Counting the vibrational levels of ⁶³Cu⁺–⁸⁴Kr

Let ρ = r/(2.4 Å) > 0 be the scaled separation in ⁶³Cu⁺–⁸⁴Kr, and u = 1/ρ. Without rotation, in cm⁻¹,

H = −B d²/dρ² + V, B = 0.08139, V = −4820u⁴ + 9460u⁶ − 78300u⁸ + 131840u¹⁰ − 81120u¹² + 17660u¹⁴.

B belongs to the reduced mass 35.96 daltons. V was fitted to counterpoise-corrected CCSD(T) energies in a diffuse triple-zeta basis from 2.0 to 7.3 Å (rms error 0.3% of the depth), so its coefficients are not the true long-range constants. The rounded numbers define H, whose continuum starts at 0.

Bound the number N of negative eigenvalues, and the scattering length of this model. All claims are about this model, not about experiment.

Bounds on the scattering length, and figures marked "at least" or "at most", are rounded outwards (lower ones down, upper ones up).

The substitution ψ(ρ) = ρφ(u) turns ⟨H⟩/B into ∫(φ′² + qφ²)du, where bound states have φ(0) = 0, and

q = V/(Bu⁴) ≈ −59220 + 116200u² − 962000u⁴ + 1620000u⁶ − 996700u⁸ + 217000u¹⁰.

The long tail is now a finite well, since q ≥ 0 beyond u ≈ 1.18102. Bargmann's bound is the integral of u|q| over that well, about 41300.76 − 56530.68 + 435086.57 − 766362.85 + 526159.3 − 133140.7 = 46512.4, so N ≤ 46512.

The curve Au⁶ − Cu⁴ is solvable at zero energy, by u·exp(−√(A/B)u²/2) times Laguerre polynomials, and gains a level each time C/√(AB) passes 3, 7, 11, …. It lies under V for A = 8300 and C = 13960, as 9140 + 1160u² − 78300u⁴ + 131840u⁶ − 81120u⁸ + 17660u¹⁰ ≥ 0. Then C/√(AB) = 537.11, so N ≤ 134.

By Sturm's oscillation theorem, N is the number of nodes of the solution of φ″ = qφ that decays into the repulsive wall; it need not vanish at u = 0. Enclose q between staircases and integrate from a point beyond which q ≥ 0. The higher staircase, started with φ = 0, raises H and can only lose nodes. The lower one, started with φ′ = 0, can only gain them. On 4 steps of 0.3, with the phase 0.3√(−q) of each step in units of π:

u | q at most | phase | nodes so far | q at least | phase | nodes so far
1.2 to 0.9 | 8100 | – | 0 | −88800 | 28.46 | 28
0.9 to 0.6 | −81900 | 27.33 | 27 | −98400 | 29.95 | 58
0.6 to 0.3 | −55400 | 22.48 | 50 | −82000 | 27.35 | 86
0.3 to 0 | −55200 | 22.44 | 72 | −59300 | 23.25 | 109

These staircases give 72 ≤ N ≤ 109. Once the two counts agree, no level crosses zero between the staircases, and the scattering length −2.4φ′(0)/φ(0) Å lies between theirs. Starting from u = 1.3:

steps | N | scattering length (Å) | time
16 | 90 to 100 | no bound | 60 ms
64 | 94 to 96 | no bound | 300 ms
256 | 94 to 96 | no bound | 20 ms
1024 | 95 | [−173, 187] | 90 ms
4096 | 95 | [−33, 46] | 400 ms
16384 | 95 | [−3, 16] | 1.5 s
65536 | 95 | [4.0, 8.8] | 5.8 s

So ⁶³Cu⁺–⁸⁴Kr has exactly 95 vibrational levels in this model. Bargmann's integral is 490 times that, and the solvable curve has 39 too many. The semiclassical count, the integer part of ∫√(−q)du/π + 1/4 = 95.497, is right. Gribakin and Flambaum's estimate of the length is −584.049 tan 94.9968777π = 5.73 Å, which is not excluded. Some other isotopes, with 65536 steps:

pair | B | semiclassical | N | scattering length (Å)
⁶³Cu⁺–⁸²Kr | 0.08223 | 95.01 | 95 | [18400, 24568]
⁶⁵Cu⁺–⁸²Kr | 0.0808 | 95.84 | 95 | [−1107, −1085]
⁶³Cu⁺–⁸⁶Kr | 0.08058 | 95.97 | 95 | [−7555, −6845]
⁶⁵Cu⁺–⁸⁶Kr | 0.07914 | 96.84 | 96 | [−1096, −1075]

Gaps and ratios use the printed bounds unless stated. Intermediate decimals and uncertified values are each rounded from full precision.